Sums of squares for the gap of a qutrit chain with a matrix-product ground state

On an infinite chain with the states |0⟩, |1⟩, |2⟩, Ω has amplitudes ⋯A(s₁)A(s₂)⋯, where
A(0) = [[0,0,0], [0,0,0], [0,0,2]]
A(1) = [[0,0,0], [0,0,1], [0,1,0]]
A(2) = [[0,0,1], [0,−2,0], [3,0,0]]
In H = Σhᵢ, each h projects 3 adjacent sites on the kernel of their density matrix in Ω. Bound the bulk gap Δ.

All bounds are rounded outwards (lower ones down, upper ones up). The percentage width comes from the printed bounds, as does the percentage after “at least”, which is rounded down.

The entries of A(s₁)A(s₂)A(s₃) give the 3-site states that occur in Ω:
(1,1): 6|202⟩
(1,2): 2|201⟩ − 2|212⟩
(1,3): 4|200⟩ + |211⟩ + 3|222⟩
(2,1): 6|102⟩ − 6|212⟩
(2,2): 2|101⟩ − 2|112⟩ − 2|211⟩ − 8|222⟩
(2,3): 4|100⟩ + |111⟩ + 3|122⟩ − 4|210⟩ + 4|221⟩
(3,1): 12|002⟩ + 3|112⟩ + 9|222⟩
(3,2): 4|001⟩ − 4|012⟩ + |111⟩ + 4|122⟩ + 3|221⟩
(3,3): 8|000⟩ + 2|011⟩ + 6|022⟩ + 2|110⟩ − 2|121⟩ + 6|220⟩
They span 9 of 27 dimensions. Products of length 2 span all 3×3 matrices and 3 sites have exactly 9 zero-energy states. So on any longer stretch those differ only by their end indices, and Ω is the infinite chain's only one. The range of h, split into the parts P that it does not mix, is the orthogonal complement, spanned by these vectors:
P₁: |010⟩; |020⟩; |021⟩; |120⟩
P₂: |011⟩ − |110⟩; |011⟩ + |121⟩; |022⟩ − |220⟩; |000⟩ − |011⟩ − |022⟩; |011⟩ − |022⟩ + |110⟩ − |121⟩
P₃: |001⟩ + |012⟩; |100⟩ + |210⟩; |001⟩ − |012⟩ + |100⟩ − |111⟩ − |122⟩ − |210⟩ − |221⟩; |001⟩ − 2|111⟩ − 2|122⟩ + 2|221⟩; 2|111⟩ − 2|122⟩ + |210⟩ + 2|221⟩
P₄: |002⟩ − 2|101⟩ − |112⟩ + 3|211⟩ − |222⟩; 2|101⟩ − 3|112⟩ − |200⟩ + |211⟩ + |222⟩; 2|101⟩ + 3|112⟩ + 3|211⟩ − |222⟩
P₅: |102⟩ + |201⟩ + |212⟩

The transfer map E(X) = ΣA(s)XA(s)ᵀ is [[0,0,1], [0,4,1], [9,1,4]] on X₁₁,X₂₂,X₃₃, [[0,0,0,−2], [0,0,−2,0], [0,−6,0,1], [−6,0,1,0]] on X₁₂,X₂₁,X₂₃,X₃₂ and [[0,3], [3,0]] on X₁₃,X₃₁. From (x + 4)(x + 3)²(x − 3)²(x − 4)(x − 6)(x² − 2x − 6) = 0 its top eigenvalue is λ = 6, with left eigenvector L = diag(3, 1, 2) and right R = diag(1, 3, 6). The next in modulus is 4, so the correlation length is 2.47.

One site has density matrix [[4,0,0], [0,1,0], [0,0,4]]/9. A single mode Σₓe^(ikx)(Oₓ − ⟨O⟩)Ω is orthogonal to Ω, so Δ is at most its energy f/S, where f and S are the Fourier sums over all x of ⟨O₀†HOₓ⟩ and of the connected Cₓ = ⟨O₀†Oₓ⟩:
O | ⟨O⟩ | C₀, C₁, C₂ | f | k | S | Δ ≤
|0⟩⟨0| | 4/9 | 20/81, 8/81, 0 | 0.396 + 0.286 cos k − (56/999) cos 2k | 0 | 124/243 | 1.23
|0⟩⟨1| | 0 | 1/9, 0, 1/81 | 0.1599 − 0.02809 cos 2k | 0 | 23/135 | 0.774
|0⟩⟨2| | 0 | 4/9, 0, 1/9 | 0.689 + 0.0880 cos 2k | 0 | 20/27 | 1.05
|1⟩⟨0| | 0 | 4/9, 0, 1/81 | 0.857 − 0.138 cos 2k | 0 | 68/135 | 1.43
|1⟩⟨1| | 1/9 | 8/81, 7/648, 1/162 | 0.22866 − 0.0013665 cos k − 0.015662 cos 2k | 0 | 37/243 | 1.39
|1⟩⟨2| | 0 | 4/9, 0, 13/324 | 0.966 − 0.0430 cos 2k | 0 | 16/27 | 1.56
|2⟩⟨0| | 0 | 4/9, 0, 1/9 | 0.379 | 0 | 20/27 | 0.512
|2⟩⟨1| | 0 | 1/9, 0, 13/324 | 0.105 − 0.00865 cos 2k | 0 | 7/27 | 0.372
|2⟩⟨2| | 4/9 | 20/81, 55/648, −1/54 | 0.427 + 0.295 cos k − 0.0783 cos 2k | 0 | 97/243 | 1.62
Optimizing a plane wave of one tensor B that replaces the A's on 1, 2, 3, 4 sites (18, 54, 162, 486 parameters, 2 s) gives Δ ≤ 0.245, 0.244, 0.242, 0.242 at k = 0.

Lower bounds. Let εₘ be the least nonzero level of m consecutive terms with open ends. Terms more than 2 apart commute, so their products are ≥ 0, and ‖h‖ ≤ 1. Squaring the block and adding its translates, as Knabe did, then gives Δ ≥ (mεₘ − 2²)/(m − 2), which no length below makes positive. More flexibly, a semidefinite program makes Σᵢⱼhᵢhⱼ/(m − |i − j|) − γΣhᵢ/m + Y⊗1 − 1⊗Y ≥ 0 on the block, where Y acts on the excited states of m − 1 terms, within each class of strings that they connect. Over all translates Y cancels and only distant products are missing, so H² ≥ γH and Δ ≥ γ.
m | largest matrix | εₘ ≥ | unknowns in Y | γ | seconds
3 | 51 | 0.5367 | 452 | 0.131 | 0.3
4 | 141 | 0.4691 | 4225 | 0.192 | 14
5 | 393 | 0.3849 | – | not run | 0.3

What mattered at m = 3. Each version of that inequality is limited by a worst block state (uncertified), whose products at distance 0, 1, … add up to about the best γ, in units of its energy. With Y = 0 it has 50, <1, 50% of its energy on successive terms, whereas Y forces equal shares.
version | % of its energy in the leading parts of h | products by distance | γ
Y = 0 | P₂: 79, P₁: 14, P₃: 4, P₄: 3 | 1.000, −0.005, −1.370 | none
full | P₂: 60, P₁: 22, P₃: 12, P₄: 6, the rest: <1 | 1.000, −0.026, −0.843 | 0.131
The best trial state puts 37, 46, 13, 3, 1% of its energy in P₁, P₂, P₃, P₄, P₅.

So 0.192 ≤ Δ ≤ 0.242, a width of 21% of the upper bound. The level ε₅ exceeds Δ by at least 59%. A ring of 9 sites has gap 0.244 (uncertified), but these bounds are for the infinite chain.